The dipole moment μ_z of morpholine from energy bounds alone

Morpholine, C₄H₉NO, has the SMILES C1COCCN1, whose order numbers its heavy atoms. The conformer taken has these (x, y, z) in Å and their images under x → −x: C1 (−1.21, −0.23, 0.58), C2 (−1.17, 0.23, −0.88), O3 (0, −0.24, −1.53), N6 (0, 0.27, 1.25), H on C1 (−1.28, −1.34, 0.60), H on C1 (−2.09, 0.18, 1.08), H on C2 (−2.02, −0.18, −1.44), H on C2 (−1.22, 1.33, −0.91), H on N6 (0, −0.02, 2.22). Ĥ is the Coulomb Hamiltonian of 8 electrons (40 more are frozen) in 8 orbitals: 9a″² 13a′² 14a′² 15a′² of Hartree–Fock (RHF) in cc-pVDZ, and the span of their 4 most occupied MP2 natural virtuals. Its rounded integrals define a finite-basis problem, not the continuum one. Energies are in mEh, with totals counted from E(RHF) = −286.018 Eh. The Fock levels are 9a″ −486 (33% on H), 13a′ −454 (42% on O3), 14a′ −411 (47% on O3), 15a′ −370 (63% on N6), 10a″ 652 (43% on N6), 16a′ 855, 17a′ 941 and 18a′ 956. Percentages are uncertified weights of orbitals on atoms (all H together) and, below, of vectors in excitations i → a of the RHF determinant (only the largest are listed).

ψ is the lowest of 924 ¹A′ states (in Cs), and A is the dipole moment μ_z, Σqz over all charges q, about the centre of nuclear charge (in D). Operators are projected on these states. Enclose ⟨A⟩ in ψ from the concavity of the lowest energy of Ĥ + λA, using a sharp floor under the second level and these trial states, found anew at each λ in fixed orbitals: configuration interaction truncated by excitation rank. Bounds are rounded outwards. Widths are taken from the printed bounds; other table entries, intermediate steps and diagnostics use unrounded values.

As exceptions, the worked example's bounds on ⟨A⟩, its δ, each λ* and ratios quoted in the text come from the printed numbers. The Ritz bound U is rounded up, and Temple's L down.

Shell by shell, RHF gives 0.088 (frozen electrons) − 2×0.564 (9a″) + 2×3.968 (13a′) + 2×1.816 (14a′) − 2×4.482 (15a′) ≈ 1.56. A's spectrum lies between A₋ = −33.5 and A₊ = 34.1. With ψ as a trial state, the lowest ¹A′ level of Ĥ + λ(A − 1.6) obeys E₀(λ) ≤ E₀(0) + λ(⟨A⟩ − 1.6). So ⟨A⟩ is enclosed by a Ritz bound U ≥ E₀(0) and Temple's L = E − σ²/(β − E) ≤ E₀(±λ), where E and σ are a trial state's mean energy and spread. β is the second level (at λ = 0, 77% 9a″ → 10a″) rounded down, and is proved by an untimed Cholesky factorization after lifting the lowest state. λ is in mEh per D.

CISDT (299 functions) has U = −26.97. At λ = 10, L = −28.422 − 31.031²/(787 + 28.422) ≈ −29.61, so ⟨A⟩ ≥ 1.6 + (−29.61 + 26.97)/10 ≈ 1.33. At λ = −10, L = −27.393 − 30.778²/(837 + 27.393) ≈ −28.49, so ⟨A⟩ ≤ 1.6 + (−26.97 + 28.49)/10 ≈ 1.76.
λ | E | σ | β | L | ⟨A⟩
−50 | −46.65 | 28.7 | 494 | −48.17 | ≤ 2.03
−20 | −29.61 | 30.4 | 778 | −30.76 | ≤ 1.79
−10 | −27.39 | 30.8 | 837 | −28.49 | ≤ 1.76
−5 | −26.95 | 30.9 | 831 | −28.07 | ≤ 1.82
−2 | −26.91 | 31.0 | 824 | −28.04 | ≤ 2.14
0 | −26.97 | 31.0 | 818 | −28.11 | –
2 | −27.11 | 31.0 | 812 | −28.26 | ≥ 0.95
5 | −27.46 | 31.0 | 803 | −28.62 | ≥ 1.27
10 | −28.42 | 31.0 | 787 | −29.61 | ≥ 1.33
20 | −31.83 | 30.9 | 753 | −33.05 | ≥ 1.29
50 | −55.08 | 29.7 | 573 | −56.49 | ≥ 1.00

Summed over excited states, the uncertified curvature −E₀″(0) is χ = 2×1.45²/846 (77% 9a″ → 10a″) + 2×1.08²/1049 (48% 13a′ → 17a′) + 2×1.02²/1137 (38% 13a′ → 18a′) + 2×1.68²/1211 (43% 13a′ → 18a′) + … ≈ 0.0187. If the uncertainty δ = U − L(0) = 1.14 and χ stayed constant, ±λ would give a width of 2δ/λ + χλ, which is least, 0.41, at λ* = √(2.28/0.0187) ≈ 11. Of the actual 0.43, rounding aside, about 45% comes from curvature, 44% from the errors of L and the rest from the error of U.

For each trial space, trying round λ in a range set by λ*, the excitation gap and A's spread, and with the width in units of 0.0138, the distance from RHF's 1.5635 to the uncertified true 1.5497:
trial | dimension | ms each | δ | λ* | best λ tried | lower | upper | width
RHF | 1 | <0.1 | 71 | 87 | ±50 | −1.4 | 5.1 | 470
CISD | 87 | 0.5 | 1.6 | 13 | ±10 | 1.27 | 1.81 | 39
CISDT | 299 | 3 | 1.1 | 11 | ±10 | 1.33 | 1.76 | 31
CISDTQ | 625 | 16 | 0.010 | 1.0 | ±1 | 1.529 | 1.570 | 3.0
CISDTQ5 | 837 | 46 | 0.0044 | 0.69 | ±0.5 | 1.536 | 1.564 | 2.0

From CISDT to CISDTQ5, δ shrinks 250-fold and the width 15-fold. ⟨A⟩ is positive, as CISD is the first to prove. Of the uncertified shift, −0.0138, changes of occupation (chiefly 14a′ −0.007, 15a′ −0.009, 16a′ +0.007, 17a′ +0.007 and 18a′ +0.007) supply 0.0148. The other −0.0286 is off-diagonal, A_pq times the density matrix, with its largest terms from 9a″–10a″ (2×1.50×(−0.0113) ≈ −0.034), 16a′–18a′ (2×4.84×(−0.00177) ≈ −0.017) and 13a′–16a′ (2×0.867×0.00617 ≈ 0.011).